Two-electron density-matrix bounds for quartet CaB at 3.4 Å, (5e, 8o)

The bond is stretched from 2.32 to 3.4 Å. H is the Coulomb Hamiltonian of 5 electrons in the 8 natural orbitals of a ⁴A₂ CASSCF/cc-pVDZ solution, with 10 inner orbitals (6 a₁, 2 b₁, 2 b₂) kept full. This finite model is defined by its integrals in double precision, and its lower bounds say nothing about the continuum.

Orbitals (C2v labels; main atomic weights):
1 (a₁): B 2sσ
2 (a₁): Ca 4sσ
3 (b₁), 4 (b₂): π; B 2p 77%, Ca 4p 18%
5 (a₁): B 2pσ
6 (b₁), 7 (b₂): π*; Ca 4p 54%, B 2p 23%, non-valence 23%
8 (a₁): σ*; Ca 4p 52%, B 2p 10%, non-valence 33%

The determinant Φ with occupations |21110000⟩ and unpaired spins up lies at −701.2420 hartree. E is H's lowest quartet eigenvalue, in millihartree (mEh) from there, and −E will be called the correlation energy. How closely does each positivity condition bound E, and what does it forbid?

Energy bounds are rounded outwards (lower ones down, upper ones up). The gaps and percentages that follow come from the printed numbers, and are rounded down where marked ≥.

⟨H⟩ is linear in the one- and two-electron density matrices (the moments), so its minimum under conditions that every state obeys is a lower bound, here certified in interval arithmetic. The minimizing moments are called the optimum. With annihilators a, occupations n = a†a and their total N, ⟨B†B⟩ ≥ 0 for any linear combination B of monomials aa (D), a†a† (Q) or a†a (G). For aaa (T1) or a†aa (T2), the three-electron terms cancel in ⟨B†B + BB†⟩ ≥ 0. With S_z = S = 3/2, the sum rules are ⟨X(N↑ − 4)⟩ = ⟨X(N↓ − 1)⟩ = ⟨XS₊⟩ = 0 for X = 1 or a†a. They fix 6 ↑↑, 4 ↑↓ and 0 ↓↓ electron pairs, and 6, 28 and 21 hole pairs. The 876 distinct moments fill blocks of these sizes.
operators | A₁ | A₂ | B₁ | B₂
D, Q, ΔS_z = 0 | 24 | 8 | 16 | 16
D, Q, ΔS_z = ±1 | 8 | 4 | 8 | 8
G, ΔS_z = 0 | 48 | 16 | 32 | 32
G, ΔS_z = ±1 | 24 | 8 | 16 | 16
T1, ΔS_z = ±1/2 | 64 | 48 | 56 | 56
T1, ΔS_z = ±3/2 | 12 | 16 | 14 | 14
T2, ΔS_z = ±1/2 | 224 | 144 | 184 | 184
T2, ΔS_z = ±3/2 | 64 | 48 | 56 | 56

H couples Φ by V = 66 mEh to a function with occupations |21000110⟩ that lies Δ = 284 above it, so those two alone reach about Δ/2 − √(V² + Δ²/4) = −15. Full CI (144 ⁴A₂ functions) gives a state Ψ with the leading weights |21110000⟩ 0.899, |21000110⟩ 0.026, |01112000⟩ 0.019, |11010101⟩ 0.0048, |11100011⟩ 0.0048, |12010100⟩ 0.0036 and occupations 1.894, 0.998, 0.962, 0.962, 0.058, 0.053, 0.053, 0.019. Ψ proves E ≤ −59.9711 and is numerically exact, so a lower bound's gap to that is its own slack. Among cheaper upper bounds, CISD (59 functions) gives −56.6, CISDT (116 functions) gives −58.81 and CISDTQ (142 functions) gives −59.9704, with excitations counted by orbital occupations.

In the ladder, Pauli caps each spin orbital at one electron. An eigenvalue is the least value of a condition's mean square over B with coefficients of norm 1, and the last column has those below −10⁻⁵ of the next two conditions, at each optimum.
conditions | E ≥ | gap | gap over −E | seconds | eigenvalues
D | −888 | 828.0289 | 1381% | 0.3 | Q −1.5, G −4.7
D+Pauli | −528 | 468.0289 | 780% | 0.3 | Q −0.44, G −1.8
DQ | −322 | 262.0289 | 437% | 0.3 | G −0.99, T1 −0.41
DG | −64.36 | 4.3889 | 7.3% | 0.5 | Q −0.00009, T1 −0.0085
DQG | −64.36 | 4.3889 | 7.3% | 0.5 | T1 −0.0084, T2 −0.019
DQG+T1 | −63.28 | 3.3089 | 5.5% | 1.0 | T2 −0.0079
DQG+T2 | −60.1176 | 0.1465 | 0.24% | 6.6 | –
DQG+T1+T2 | −60.1176 | 0.1465 | 0.24% | 7.0 | –

D alone lets orbital 2 [Ca 4sσ] hold 2.46 electrons, and Pauli closes 43% of the D gap.

The D+Pauli optimum violates Q, for example on orbitals 2 [Ca 4sσ] and 3 [π]. For B = a†₂↑a†₃↑, B†B = (1−n₂↑)(1−n₃↑) = 1 − n₂↑ − n₃↑ + n₂↑n₃↑ has the mean 0.004 in Ψ, but −0.302 in that optimum. In all, Q closes 44% of the D+Pauli gap. Imposing this inequality alone gains next to nothing. All of Q on these 2 orbitals gives E ≥ −509, or 9.2% of the gain from Q.

The DQ optimum violates G, for example on orbitals 1 [B 2sσ], 2 [Ca 4sσ] and 5 [B 2pσ]. Take B₁ = a†₂↑a₅↓ and B₂ = a†₂↑a₁↓.
rounded mean of | Ψ | DQ
B₁†B₁ = (1−n₂↑)n₅↓ = n₅↓ − n₂↑n₅↓ | 0.001 | 0.005
B₂†B₂ = n₁↓(1−n₂↑) = n₁↓ − n₁↓n₂↑ | 0.007 | −0.008
B₁†B₂ = (1 − n₂↑)a†₅↓a₁↓ | 0.000 | −0.088
The last column's −0.008 for B₂ is already impossible, and the cross term makes it worse. For B = B₁ + B₂, ⟨B†B⟩ = 0.005 − 0.008 − 2×0.088 = −0.179, against 0.008 in Ψ. In all, G closes 98% of the DQ gap. Imposing this 2×2 block alone gains next to nothing. All of G on these 3 orbitals gives E ≥ −312, or 3.9% of the gain from G.

Q adds next to nothing to DG.

The DQG optimum violates T1, for example on orbitals 2 [Ca 4sσ], 3, 4 [π] and 6, 7 [π*]. Take B₁ = a₄↑a₃↑a₂↑ and B₂ = a₇↑a₆↑a₂↑ (braces are anticommutators).
rounded mean of | Ψ | DQG
{B₁†, B₁} = n₂↑n₃↑n₄↑ + (1−n₂↑)(1−n₃↑)(1−n₄↑) = 1 − n₂↑ − n₃↑ − n₄↑ + n₂↑n₃↑ + n₂↑n₄↑ + n₃↑n₄↑ | 0.936 | 0.890
{B₂†, B₂} = n₂↑n₆↑n₇↑ + (1−n₂↑)(1−n₆↑)(1−n₇↑) | 0.031 | 0.027
{B₁†, B₂} = [n₂↑ + (1−n₂↑)]a†₃↑a†₄↑a₇↑a₆↑ = a†₃↑a†₄↑a₇↑a₆↑ | 0.158 | 0.173
In the last column the cross term's size exceeds the Cauchy–Schwarz limit √(0.890×0.027) = 0.155. For B = B₁ − 5B₂, ⟨B†B + BB†⟩ = 0.890 + 25×0.027 − 10×0.173 = −0.165, against 0.131 in Ψ. In all, T1 closes 25% of the DQG gap. Imposing this 2×2 block alone gives E ≥ −64.29, or 6.5% of the gain from T1. All of T1 on these 5 orbitals gives E ≥ −64.27, or 8.3% of that gain.

The DQG optimum violates T2, for example on orbitals 3 [π] and 6 [π*]. For B = a†₃↓a₆↑a₃↑, {B†, B} = n₃↑(1−n₃↓)n₆↑ + (1−n₃↑)n₃↓(1−n₆↑) = n₃↓ − n₃↑n₃↓ + n₃↑n₆↑ − n₃↓n₆↑ has the mean 0.003 in Ψ, but −0.005 in that optimum. In all, T2 closes 97% of the DQG gap. Imposing this inequality alone gives E ≥ −64.27, or 2.1% of the gain from T2. All of T2 on these 2 orbitals gives E ≥ −64.26, or 2.4% of that gain.

T2 closes 96% of the DQG+T1 gap. Its eigenvalue −0.0079 at that optimum belongs to B = 0.57 n₆↑a₃↑ − 0.39 a†₇↑a₆↑a₄↑ + 0.23 n₇↑a₃↑ − 0.18 n₄↑a₃↑ − 0.17 n₁↑a₆↑ + …

The optima's moments, here and above, are uncertified. In this selection, n with no arrow counts both spins, and S is an orbital's spin.
rounded mean of | Ψ | DQG+T1+T2 | DQG+T1 | DQG | DQ
n₁ | 1.894 | 1.892 | 1.880 | 1.881 | 1.289
n₂ | 0.998 | 0.998 | 0.997 | 0.993 | 1.004
n₃, n₄ | 0.962 | 0.961 | 0.940 | 0.936 | 0.728
n₅ | 0.058 | 0.060 | 0.106 | 0.118 | 0.503
n₆, n₇ | 0.053 | 0.053 | 0.057 | 0.056 | 0.282
n₈ | 0.019 | 0.020 | 0.023 | 0.025 | 0.184
a†₅↑a†₅↓a₁↓a₁↑ | −0.136 | −0.136 | −0.132 | −0.131 | −0.131
a†₆↑a†₆↓a₁↓a₁↑ | −0.044 | −0.044 | −0.047 | −0.046 | 0.031
a†₈↑a†₈↓a₁↓a₁↑ | −0.043 | −0.043 | −0.047 | −0.048 | −0.054
S₂·S₃ | 0.234 | 0.234 | 0.226 | 0.225 | 0.004
S₃·S₄ | 0.233 | 0.233 | 0.222 | 0.219 | 0.142

So −60.1176 ≤ E ≤ −59.9711. CISD provably holds at least 56.6/64.36 ≥ 87.9% of the correlation energy by DQG, and 56.6/60.1176 ≥ 94.1% by DQG+T1+T2.